The order of the levels of a sum of two powers

In the continuum in three dimensions, H = −∇² + V(r) (ħ = 1, mass ½), with V(r) = r + 4√r. A level's label starts with its number of radial nodes plus one. In what order do the lowest levels come, and how short a proof does each step have?

Bounds are rounded outwards (lower ones down, upper ones up), and each staircase's heights away from the curve that it bounds, sometimes with an extra margin. Gaps between levels come from the printed numbers.

At a fixed energy ε, the reduced radial function obeys w″ = Qw, with Q = ℓ(ℓ + 1)/r² + (V − ε). By Sturm's theorem its zeros count the sector's levels below ε, and raising Q can only remove zeros. So a staircase above Q can prove that one level is below ε, and a staircase below Q that the next is above. The table lists consecutive levels from a validated integration, with the running number of states, not counting spin. It then gives the uncertified kinetic energy, the gap to the next level, between the middles of their intervals and relative to the lower one's kinetic energy, a separating ε, and the fewest steps found for the two staircases, with at most 60 each and round radii.

level | E between | states | ⟨T⟩ | gap | ε | steps
1s | 6.748 and 6.749 | 1 | 1.57 | 129% | 7.8 | 5 + 2
1p | 8.774 and 8.775 | 4 | 2.08 | 59% | 9.4 | 9 + 9
2s | 9.993 and 9.994 | 5 | 2.41 | 17% | 10.2 | 24 + 13
1d | 10.407 and 10.408 | 10 | 2.51 | 40% | 10.9 | 10 + 9
2p | 11.420 and 11.421 | 13 | 2.78 | 14% | 11.7 | 24 + 22
1f | 11.818 and 11.819 | 20 | 2.88 | 21% | 12.1 | 14 + 20
3s | 12.434 and 12.435 | 21 | 3.06 | 9.0% | 12.6 | 45 + 50
2d | 12.708 and 12.709 | 26 | 3.12 | 12% | 12.9 | 32 + 11
1g | 13.082 and 13.083 | 35 | 3.22 | – | – | –

Three of these pairs of staircases are written out below. On a step of height ±k², let a be k times its length. Then y = w′/w becomes k(y + k tanh a)/(k + y tanh a) for +k², and k(y − k tan a)/(k + y tan a) for −k². w starts at zero, and the last step adds a zero if it's entered with y < −k. A wall is an infinitely high step, which starts w at zero or ends the count. Each row gives the radius where a step ends, its height (proved in interval arithmetic), a, the new y and the zeros so far. The proof itself uses unrounded a and y.

For 1p < 9.4, Q = 2/r² − 9.4 + 4√r + r, and a staircase above Q must give at least one zero:
r | height | a | y | zeros
0.31 | wall | – | ∞ | 0
0.57 | 13.95 | 0.9711 | 4.985 | 0
0.83 | 0.35 | 0.1538 | 2.220 | 0
1.55 | −2.02 | 1.023 | −0.03117 | 0
1.9 | −1.43 | 0.4185 | −0.5697 | 0
2.3 | −0.65 | 0.3225 | −1.098 | 0
2.85 | 0.45 | 0.3690 | −2.043 | 0
4.4 | 3.5 | 2.900 | 2.148 | 1
∞ | wall | – | – | 1

For 2s > 9.4, Q = −9.4 + 4√r + r, and a staircase below Q must give at most one zero:
r | height | a | y | zeros
0.285 | −9.41 | 0.8743 | 2.566 | 0
0.59 | −6.98 | 0.8058 | −0.09264 | 0
1.45 | −5.74 | 2.060 | 4.105 | 1
1.85 | −3.14 | 0.7088 | 0.8659 | 1
2.15 | −2.11 | 0.4358 | 0.1483 | 1
2.5 | −1.39 | 0.4126 | −0.3486 | 1
2.9 | −0.58 | 0.3046 | −0.6869 | 1
3.6 | 0.31 | 0.3897 | −0.8859 | 1
∞ | 1.78 | – | k ≈ 1.334 | 1

For 1d < 10.9, Q = 6/r² − 10.9 + 4√r + r, and a staircase above Q must give at least one zero:
r | height | a | y | zeros
0.55 | wall | – | ∞ | 0
0.87 | 12.46 | 1.130 | 4.353 | 0
1.15 | 1.63 | 0.3575 | 2.208 | 0
1.4 | −0.92 | 0.2398 | 1.263 | 0
2.05 | −1.69 | 0.8450 | −0.09646 | 0
2.4 | −1.26 | 0.3929 | −0.5824 | 0
2.8 | −0.64 | 0.3200 | −1.117 | 0
3.3 | 0.22 | 0.2345 | −2.234 | 0
4.8 | 2.93 | 2.568 | 1.871 | 1
∞ | wall | – | – | 1

For 2p > 10.9, Q = 2/r² − 10.9 + 4√r + r, and a staircase below Q must give at most one zero:
r | height | a | y | zeros
0.37 | 6.51 | 0.9440 | 3.462 | 0
0.62 | −1.93 | 0.3473 | 1.556 | 0
2.1 | −3.96 | 2.945 | 2.311 | 1
2.45 | −2.56 | 0.5600 | 0.6864 | 1
2.75 | −1.86 | 0.4091 | 0.07801 | 1
3.1 | −1.26 | 0.3929 | −0.3763 | 1
3.5 | −0.55 | 0.2966 | −0.7137 | 1
4.1 | 0.24 | 0.2939 | −0.9830 | 1
∞ | 1.41 | – | k ≈ 1.187 | 1

For 1f < 12.1, Q = 12/r² − 12.1 + 4√r + r, and a staircase above Q must give at least one zero:
r | height | a | y | zeros
0.72 | wall | – | ∞ | 0
1.05 | 15.17 | 1.285 | 4.540 | 0
1.3 | 3.94 | 0.4962 | 2.659 | 0
1.5 | 0.87 | 0.1865 | 1.856 | 0
1.7 | −0.36 | 0.1200 | 1.299 | 0
1.9 | −1.03 | 0.2030 | 0.8627 | 0
2.5 | −1.35 | 0.6971 | −0.06798 | 0
2.75 | −1.12 | 0.2646 | −0.3610 | 0
3 | −0.83 | 0.2278 | −0.6300 | 0
3.3 | −0.43 | 0.1967 | −0.9409 | 0
3.6 | 0.02 | 0.04243 | −1.302 | 0
4.1 | 0.82 | 0.4528 | −2.354 | 0
5.6 | 3.35 | 2.745 | 1.955 | 1
∞ | wall | – | – | 1

For 3s > 12.1, Q = −12.1 + 4√r + r, and a staircase below Q must give at most two zeros:
r | height | a | y | zeros
0.185 | −12.2 | 0.6462 | 4.631 | 0
0.37 | −10.2 | 0.5908 | 1.262 | 0
0.52 | −9.3 | 0.4574 | −0.1990 | 0
1.15 | −8.7 | 1.858 | 7.962 | 1
1.4 | −6.7 | 0.6471 | 1.807 | 1
1.55 | −6 | 0.3674 | 0.6728 | 1
1.7 | −5.6 | 0.3550 | −0.1849 | 1
1.9 | −5.2 | 0.4561 | −1.357 | 1
2.55 | −4.7 | 1.409 | 5.159 | 2
2.85 | −3.2 | 0.5367 | 1.508 | 2
3 | −2.5 | 0.2372 | 0.9148 | 2
3.2 | −2.2 | 0.2966 | 0.3882 | 2
3.4 | −1.8 | 0.2683 | 0.01792 | 2
3.6 | −1.4 | 0.2366 | −0.2665 | 2
3.8 | −1 | 0.2000 | −0.4960 | 2
4 | −0.6 | 0.1549 | −0.6855 | 2
4.2 | −0.2 | 0.08944 | −0.8412 | 2
4.5 | 0.2 | 0.1342 | −1.043 | 2
4.9 | 0.8 | 0.3578 | −1.228 | 2
∞ | 1.6 | – | k ≈ 1.265 | 2